Free energy of a mixed-spin Heisenberg cluster of seven sites

Quantum spins a, f, g of size 1 and b, c, d, e of size 1/2 have H = ΣJ S·S′ = a·d + a·e + c·f + c·g − (b·c + b·d + b·e + d·e). With ħ and Boltzmann's constant 1, bound F = −T ln Z at T = 1.

Bounds are rounded outwards (lower ones down, upper ones up), and the gaps between them come from the printed numbers.

There are 3³ × 2⁴ = 432 states. With X = S(S + 1) = 2 and 3/4, the means mₙ of Hⁿ over them are m₁ = 0, m₂ = ΣJ²XX′/3 = (4×(3/4)×2 + 4×(3/4)²)/3 = 11/4 and, with two triangles, ade and bde, m₃ = (2/3)ΣΠ(JX) − ΣJ³XX′/6 = (2/3)(−9/8 − 27/64) − (15/4)/6 = −53/32. Exact integer traces give the next ones as 1817/96, −12065/384, 4633/24, −258237/512.

Adding angular momenta, a·(d + e) ≥ −2, −b·(c + e) ≥ −1/2, −d·(b + e) ≥ −1/2 and c·(f + g) ≥ −3/2, so H ≥ −9/2. Likewise a·(d + e) ≤ 1, −b·c ≤ 3/4, −(b·d + b·e + d·e) ≤ 3/4 and c·(f + g) ≤ 1, so H ≤ 7/2.

Z/432 is the mean over the spectrum of φ(x) = exp(−x), whose derivatives alternate in sign. A Gauss, Radau or Lobatto rule replaces the spectrum by a few weighted nodes with the same first K moments. It fixes none, one or both of those two ends as nodes, and the others are the roots of an orthogonal polynomial. By Hermite's remainder it overestimates Z if it has a node at −9/2, and otherwise underestimates it.
K = 2: Radau gives (11/92) φ(−9/2) + (81/92) φ(11/18) ≈ 10.76 + 0.48, so F ≥ −8.488.
   Radau gives (49/60) φ(−11/14) + (11/60) φ(7/2) ≈ 1.7917 + 0.0055, so F ≤ −6.654.
K = 3: Lobatto gives 0.069509 φ(−9/2) + 0.8214 φ(−35/416) + 0.1091 φ(7/2) ≈ 6.2570 + 0.8935 + 0.0033, so F ≥ −8.037.
   Gauss, from the roots of 88x² + 53x − 242, gives 0.41066 φ(−1.9866) + 0.5893 φ(1.384) ≈ 2.994 + 0.148, so F ≤ −7.213.
K = 4: Radau, from the roots of 124944x² − 68064x − 256015, gives 0.03394 φ(−9/2) + 0.52091 φ(−1.1848) + 0.4451 φ(1.730) ≈ 3.055 + 1.703 + 0.079, so F ≥ −7.645.
   Radau, from the roots of 98064x² + 170528x − 182095, gives 0.2772 φ(−2.486) + 0.6686 φ(0.7470) + 0.05419 φ(7/2) ≈ 3.330 + 0.317 + 0.002, so F ≤ −7.362.
K = 5: Lobatto, from the roots of 621795x² + 273228x − 1222595, gives 0.02446 φ(−9/2) + 0.3999 φ(−1.639) + 0.5431 φ(1.200) + 0.03256 φ(7/2) ≈ 2.202 + 2.059 + 0.164 + 0.001, so F ≥ −7.556.
   Gauss, from the roots of x³ + 1.4918x² − 5.9841x − 2.4461, gives 0.13766 φ(−3.1465) + 0.5471 φ(−0.3817) + 0.3152 φ(2.036) ≈ 3.201 + 0.801 + 0.041, so F ≤ −7.465.
K = 6: Radau, from the roots of x³ + 0.04455x² − 5.196x + 0.5193, gives 0.01530 φ(−9/2) + 0.22396 φ(−2.3498) + 0.5142 φ(0.1002) + 0.2465 φ(2.205) ≈ 1.377 + 2.348 + 0.465 + 0.027, so F ≥ −7.508.
   Radau, from the roots of x³ + 2.5878x² − 4.0782x − 4.4813, gives 0.099231 φ(−3.3997) + 0.4755 φ(−0.8118) + 0.4077 φ(1.624) + 0.01754 φ(7/2) ≈ 2.972 + 1.071 + 0.080 + 0.001, so F ≤ −7.485.

Twenty traces took 0.08 s. Gaps are relative to −T ln 432 − F, which is 1.43 at the last row's midpoint, and K = 11 is skipped.
K | F ≥ | F ≤ | gap
6 | −7.508 | −7.485 | 1.6%
7 | −7.4991 | −7.4936 | 0.38%
8 | −7.4959 | −7.4948 | 0.077%
9 | −7.49551 | −7.49531 | 0.014%
10 | −7.495396 | −7.495364 | 0.0022%
12 | −7.49537981 | −7.49537918 | 4.4×10⁻⁵%
For the lower bound at K = 6, the bond-by-bond floor −5 gives −7.515, and the floor −4.25 from a certified diagonalization gives −7.505.

The susceptibility has χT = tr M²e^(−H/T)/Z, with M = ΣSᶻ. The same rules bound that trace, on the spectrum weighted by M², and it is divided by the opposite bound on Z. The mean of M² over all states is ΣX/3 = 3, that of M²H is (2/9)ΣJXX′ = 5/6, and higher powers of H give 1045/144, 85/48, 24509/576, −2965/192. With K = 12:
T | F ≥ | F ≤ | χT ≥ | χT ≤
4 | −24.632 | −24.631 | 2.762 | 2.763
2 | −12.868 | −12.867 | 2.482 | 2.483
1 | −7.496 | −7.495 | 1.955 | 1.956
1/2 | −5.398 | −5.397 | 1.430 | 1.433
1/4 | −4.68 | −4.66 | 1.05 | 1.27